Twelve impenetrable particles of unequal masses

Point particles of masses 2, 2, 3, 3, 6, 6, 2, 3, 2, 6, 6 and 6 keep that order in a hard box of length 1. H = −Σ(1/mᵢ)∂ᵢ², and ψ vanishes at every contact, so this is a billiard in a 12-simplex. Bound its ground energy E, in units of π².

Bounds are rounded outwards (lower ones down, upper ones up). Percentages come from the printed bounds.

Equal masses m are free fermions with E = 650/m, and adding mass lowers E, so 325/3 ≤ E ≤ 325.

Let s₀, …, s₁₂ be the gaps. Their product φ is positive, and its local energy Hφ/φ, whose minimum is a lower bound (Barta), is 1/(s₀s₁) + 1/(s₁s₂) + 2/(3s₂s₃) + 2/(3s₃s₄) + 1/(3s₄s₅) + 1/(3s₅s₆) + 1/(s₆s₇) + 2/(3s₇s₈) + 1/(s₈s₉) + 1/(3s₉s₁₀) + 1/(3s₁₀s₁₁) + 1/(3s₁₁s₁₂). Apply AM–GM with the weights (8, 6, 5, 6, 4, 4, 7, 4, 7, 4, 4, 6)/65. The resulting monomial is least at s = (8, 14, 11, 11, 10, 8, 11, 11, 11, 11, 8, 10, 6)/130, so π²E ≥ 8×65³/(6⁶·8²⁴·10²⁰·11⁶⁶·12¹⁰·14²⁸·15⁵·16⁸·18⁶·24¹⁶·36⁶)^(1/65), or E ≥ 120.0.

Dropping the kinetic energy of every (k + 1)-th particle turns it into a wall that may stand anywhere. A block between walls costs e/length², and by Hölder the blocks together cost at least (Σ∛e)³. Unequal blocks are triangles and tetrahedra, certified by finite elements. Their e and all cube roots are rounded down.

k | frozen particles | blocks' masses and e | cost
1 | 1, 3, 5, 7, 9, 11 | (2) 1/2; (3) 1/3; (6) 1/6; (3) 1/3; (6) 1/6; (6) 1/6 | (0.793 + 0.693 + 0.550 + 0.693 + 0.550 + 0.550)³ ≥ 56.13
1 | 2, 4, 6, 8, 10, 12 | (2) 1/2; (3) 1/3; (6) 1/6; (2) 1/2; (2) 1/2; (6) 1/6 | (0.793 + 0.693 + 0.550 + 0.793 + 0.793 + 0.550)³ ≥ 72.61
2 | 1, 4, 7, 10 | (2, 3) 2.062; (6, 6) 5/6; (3, 2) 2.062; (6, 6) 5/6 | (1.272 + 0.941 + 1.272 + 0.941)³ ≥ 86.70
2 | 2, 5, 8, 11 | (2) 1/2; (3, 3) 5/3; (6, 2) 1.555; (2, 6) 1.555; (6) 1/6 | (0.793 + 1.185 + 1.158 + 1.158 + 0.550)³ ≥ 113.6
2 | 3, 6, 9, 12 | (2, 2) 5/2; (3, 6) 1.214; (2, 3) 2.062; (6, 6) 5/6 | (1.357 + 1.066 + 1.272 + 0.941)³ ≥ 99.63
3 | 1, 5, 9 | (2, 3, 3) 5.427; (6, 2, 3) 4.358; (6, 6, 6) 7/3 | (1.757 + 1.633 + 1.326)³ ≥ 104.8
3 | 2, 6, 10 | (2) 1/2; (3, 3, 6) 3.752; (2, 3, 2) 6.265; (6, 6) 5/6 | (0.793 + 1.553 + 1.843 + 0.941)³ ≥ 135.0
3 | 3, 7, 11 | (2, 2) 5/2; (3, 6, 6) 3.054; (3, 2, 6) 4.358; (6) 1/6 | (1.357 + 1.450 + 1.633 + 0.550)³ ≥ 124.2
3 | 4, 8, 12 | (2, 2, 3) 6.125; (6, 6, 2) 3.665; (2, 6, 6) 3.665 | (1.829 + 1.541 + 1.541)³ ≥ 118.4

Each particle moves in k of its k + 1 rows, so E ≥ 56.13 + 72.61 ≥ 128.7, E ≥ (86.70 + 113.6 + 99.63)/2 ≥ 149.9 and E ≥ (104.8 + 135.0 + 124.2 + 118.4)/3 ≥ 160.8. From above, try Πsᵃ, with a power a for each gap.

gap | adjacent Σ1/m | a | Σ(1/m)/(2a − 1) | mean s
s₀ | 1/2 | 3/2 | 1/4 | 4/51.5 = 0.078
s₁ | 1/2 + 1/2 = 1 | 7/4 | 2/5 | 4.5/51.5 = 0.087
s₂ | 1/2 + 1/3 = 5/6 | 7/4 | 1/3 | 4.5/51.5 = 0.087
s₃ | 1/3 + 1/3 = 2/3 | 3/2 | 1/3 | 4/51.5 = 0.078
s₄ | 1/3 + 1/6 = 1/2 | 3/2 | 1/4 | 4/51.5 = 0.078
s₅ | 1/6 + 1/6 = 1/3 | 5/4 | 2/9 | 3.5/51.5 = 0.068
s₆ | 1/6 + 1/2 = 2/3 | 3/2 | 1/3 | 4/51.5 = 0.078
s₇ | 1/2 + 1/3 = 5/6 | 7/4 | 1/3 | 4.5/51.5 = 0.087
s₈ | 1/3 + 1/2 = 5/6 | 7/4 | 1/3 | 4.5/51.5 = 0.087
s₉ | 1/2 + 1/6 = 2/3 | 3/2 | 1/3 | 4/51.5 = 0.078
s₁₀ | 1/6 + 1/6 = 1/3 | 5/4 | 2/9 | 3.5/51.5 = 0.068
s₁₁ | 1/6 + 1/6 = 1/3 | 5/4 | 2/9 | 3.5/51.5 = 0.068
s₁₂ | 1/6 | 1 | 1/6 | 3/51.5 = 0.058

With Σ(2a + 1) = 51.5 and the fourth column's sum, Dirichlet's integral gives π²E ≤ 50.5×49.5×(56/15)/4. A polynomial factor improves on it:

degree | terms | E ≤ | excess over 160.8 | time
0 | 1 | 236.4 | 47% | 8 ms
1 | 13 | 234.5 | 46% | 10 ms
2 | 91 | 217.4 | 35% | 30 ms
3 | 455 | 212.6 | 32% | 0.9 s

So 160.8 ≤ E ≤ 212.6, where the lower bound is that of k = 3. The last trial state has the mean gaps (0.074, 0.093, 0.089, 0.081, 0.075, 0.065, 0.081, 0.089, 0.089, 0.081, 0.065, 0.065, 0.053).